Quantum Max Cut on a polyhedron of 8 triangles and 6 quadrilaterals

On 12 qubits, hᵢⱼ = (1 − SWAPᵢⱼ)/2 projects on a singlet. Bound the top eigenvalue λ of Σ hᵢⱼ over the 24 edges 1–2, 1–9, 1–10, 2–3, 2–12, 3–4, 3–6, 3–9, 3–12, 4–5, 4–12, 5–6, 5–11, 6–7, 6–9, 6–11, 7–8, 7–11, 8–9, 8–10, 9–10, 10–11, 10–12, 11–12.

Bounds are rounded outwards (lower ones down, upper ones up). Percentages come from the printed bounds, and the share of λ that the matching achieves is rounded down.

Any state's score bounds λ from below. A maximum cut, {1,4,6,8,11,12} | {2,3,5,7,9,10}, misses 2–3, 3–9, 4–12, 6–11, 9–10, 11–12, and scores 18/2 as a product state. Singlets on the matching 1–2, 3–6, 4–12, 5–11, 7–8, 9–10 leave 1/4 on the other edges, and score 6 + 18/4 = 10.5.

From above, a star of d edges has Σh ≤ (d+1)/2, so the positive parts of 2⟨h⟩ − 1 form a fractional matching. Its dual, yᵢ + yⱼ ≥ 1 with y = 1/2 on every vertex, gives λ ≤ (24 + 6)/2 = 15.

Squares of Hermitian operators are nonnegative, and expand by h² = h and {hᵢⱼ, hᵢₖ} = (hᵢⱼ + hᵢₖ − hⱼₖ)/2. Images are under the 12 symmetries generated by (3 12)(6 11)(9 10), (1 2)(3 9)(4 8)(5 7)(10 12) and (1 4 7)(2 5 8)(3 6 9)(10 12 11).
  (2 − (h₁,₂ + h₁,₉ + h₁,₁₀))² = 4 − 2(h₁,₂ + h₁,₉ + h₁,₁₀) − 0.5(h₂,₉ + h₂,₁₀ + h₉,₁₀), weight 4, 6 images
  (9 − 3h₁,₂ − 5(h₁,₉ + h₁,₁₀))² = 81 − 30h₁,₂ − 45(h₁,₉ + h₁,₁₀) − 7.5(h₂,₉ + h₂,₁₀) − 12.5h₉,₁₀, weight 1, 6 images
  (3 − 2(h₁,₉ + h₁,₁₀ + h₉,₁₀))² = 9 − 6(h₁,₉ + h₁,₁₀ + h₉,₁₀), weight 4, 6 images
  (3 − 2(h₃,₆ + h₃,₉ + h₆,₉))² = 9 − 6(h₃,₆ + h₃,₉ + h₆,₉), weight 13, 2 images
The weighted sum is ≥ 0, with constant 6×4×4 + 6×81 + 6×4×9 + 2×13×9 = 1032. Dropping non-edges, each coefficient of −h should reach 77:
  1–2, 4–5, 7–8: 2×4×2 + 2×30 = 76, short by 1 each
  12 edges like 1–9: 4×2 + 45 + 4×6 = 77
  3–6, 3–9, 6–9, 10–11, 10–12, 11–12: 13×6 = 78
  3–12, 6–11, 9–10: 2×4×0.5 + 2×12.5 + 2×4×6 = 77
Since h ≤ 1, λ ≤ (1032 + 3)/77 < 13.4416.

Diagonalization certifies 12.38971 ≤ λ ≤ 12.38972. Measured from the lower end, the stars are 21% off and these squares 8.5%. At level k of a hierarchy, a semidefinite program finds the best sum of squares of degree-k polynomials in Paulis or swaps:
  Pauli level 1 (10 moments): λ ≤ 16.6472, 34% off
  swap level 1 (162 moments): λ ≤ 12.7575, 3.0% off
  Pauli level 2 (162 moments, 0.1 s): λ ≤ 12.5447, 1.3% off
  swap level 1 plus products of two edges (973 moments, 3 s): λ ≤ 12.38972, <0.001% off

Uncertified ⟨h⟩ at swap level 1 (in brackets, the top eigenstate), for one edge of each symmetry class: 0.66 (0.54) on 1–2, 0.61 (0.67) on 1–9, 0.48 (0.44) on 3–6, 0.18 (0.05) on 3–12.

Total spin 6 scores 0. For each lower total spin S, the top eigenvalue, and its bound from swap level 1 with ⟨hS²⟩ = S(S+1)⟨h⟩ imposed:
  S = 5, irrep [11,1], dimension 12 − 1 = 11: 3.5; bound 3.764
  S = 4, irrep [10,2], dimension 66 − 12 = 54: 6.717; bound 6.914
  S = 3, irrep [9,3], dimension 220 − 66 = 154: 8.841; bound 9.309
  S = 2, irrep [8,4], dimension 495 − 220 = 275: 10.412; bound 11.076
  S = 1, irrep [7,5], dimension 792 − 495 = 297: 11.664; bound 12.242
  S = 0, irrep [6,6], dimension 924 − 792 = 132: 12.390; bound 12.741
Only S = 0 has a bound reaching λ.

By the printed squares alone, the matching achieves 10.5/13.4416 ≥ 78.1% of λ.